Is Seidl's plan optimal for two particles with a Gaussian repulsion?

On a continuous line, the unit cells from x = 0 to 10 have constant densities ρ = A 0.1, B 0.15, C 0.2, D 0.25, E 0.3, F 0.3, G 0.25, H 0.2, J 0.15, K 0.1. Pairs at distance d repel with w = exp(−d²/36). V is the least mean repulsion of any plan, a joint distribution of the 2 positions with density ρ.

Bounds on V are rounded outwards (lower ones down, upper ones up), and percentages come from the printed numbers. Numbers after “at least” are rounded down, and those after “within” up, as is the constant κ.

With ∫xρ = 10 and ∫x²ρ ≈ 61.67, the mean d² of a pair is at most 2(61.67 − 100/2) ≈ 23.3, which would need a fixed centre of mass. As w is falling and convex in d², V ≥ 0.523.

The running totals of ρ are 0.1, 0.25, 0.45, 0.7, 1, 1.3, 1.55, 1.75, 1.9, 2. Seidl's plan puts particles where they reach t and t + 1, for t uniform in (0, 1), moving linearly through
t | positions | repulsion, at the unrounded positions
0 | 0, 5 | 0.499
0.1 | 1, 5.33 | 0.594
0.25 | 2, 5.83 | 0.665
0.3 | 2.25, 6 | 0.677
0.45 | 3, 6.6 | 0.698
0.55 | 3.4, 7 | 0.698
0.7 | 4, 7.75 | 0.677
0.75 | 4.17, 8 | 0.665
0.9 | 4.67, 9 | 0.594
1 | 5, 10 | 0.499
Integrating over t gives V ≤ 0.6410201. The plan would be optimal if w were convex in d, but w is concave below d ≈ 4.24. The tangent at d = 6.73 stays under w down to 0, and using it on that stretch makes w convex and gives V ≥ 0.5742537. The two differ because neighbours come within 3.60.

A plan on cell centres becomes a continuous one, with the same distances, when all particles slide together across their cells. This one gives V ≤ 0.6151:
probability | cells | d | repulsion, rounded
0.1 | AG | 6 | 0.3679
0.15 | BG | 5 | 0.4994
0.2 | CH | 5 | 0.4994
0.15 | DJ | 5 | 0.4994
0.1 | DK | 6 | 0.3679
0.3 | EF | 1 | 0.9726

For a lower bound, take any plan and round each coordinate up or down at random, independently and without bias, to a mesh of spacing h. That adds a variance of h²/6 on average, so if w″ ≤ κ the repulsion rises by at most κh²/6 for each pair. Here w″ peaks at d² = 54, and κ = 0.0248 suffices. Whatever the plan, each cell's weight goes equally to its ends, giving node occupations m. So for any potential u on the nodes, the rounded plan costs at least the mesh bound, Σmu + min(repulsion − Σu), minimized over all their configurations. For h = 1, with an optimal u rounded:
x = 0, 1, 2, 3, 4, 5, 6, 7, 8, 9, 10: m = 0.05, 0.125, 0.175, 0.225, 0.275, 0.3, 0.275, 0.225, 0.175, 0.125, 0.05; u = 0.0504, 0.1818, 0.3133, 0.4459, 0.5773, 0.6047, 0.527, 0.3955, 0.2629, 0.1315, 0
Rounded down, Σmu is 0.81692 and the minimum is −0.20953, with particles at 0 and 6.

Finer meshes, with upper bounds from sliding plans across cells of side h (the best of which stands for V in gap/V), give
h | nodes | mesh bound | κh²/6, rounded up | V ≥ | V ≤ | gap/V | time
1 | 11 | 0.6073 | 0.0042 | 0.6031 | 0.6151 | 2.0% | 0.01 s
1/2 | 21 | 0.6106 | 0.0011 | 0.6095 | 0.6128 | 0.54% | <0.01 s
1/4 | 41 | 0.61146 | 0.00026 | 0.61120 | 0.61206 | 0.14% | 0.02 s
1/8 | 81 | 0.611689 | 0.000065 | 0.611624 | 0.611844 | 0.036% | 0.03 s
1/16 | 161 | 0.611752 | 0.000017 | 0.611735 | 0.611790 | 0.0090% | 0.07 s
1/32 | 321 | 0.6117666 | 0.0000041 | 0.6117625 | 0.6117768 | 0.0023% | 0.2 s

In the finest mesh plan, particles come as close as 0.031, and the centre of mass has variance 0.78, against 1.8 in Seidl's. A particle's mean distance to its nearest neighbour, by its cell, is (uncertified)
cell | A | B | C | D | E | F | G | H | J | K
Seidl's plan | 4.67 | 4.08 | 3.70 | 3.65 | 4.23 | 4.23 | 3.65 | 3.70 | 4.08 | 4.67
mesh plan | 5.78 | 5.28 | 5.10 | 5.24 | 1.00 | 1.00 | 5.24 | 5.10 | 5.28 | 5.78

The best of these bounds are 0.6117625 ≤ V ≤ 0.6117768, so Seidl's plan is too high by at least 4.7%. Changing the range in w = exp(−d²/s), and taking the better of the mesh h = 1/16 and the bounds from Seidl's plan:
s | V ≥ | V ≤ | Seidl's plan | which is
4 | 0.02271 | 0.02272 | 0.02272 | optimal, as the tangent at d = 2.25 leaves w unchanged at all its distances
12.25 | 0.276443 | 0.276475 | 0.276475 | within 0.012%, but not proved optimal
90.25 | 0.7998 | 0.8000 | 0.8367 | too high by at least 4.5%
324 | 0.9333 | 0.9334 | 0.9515 | too high by at least 1.9%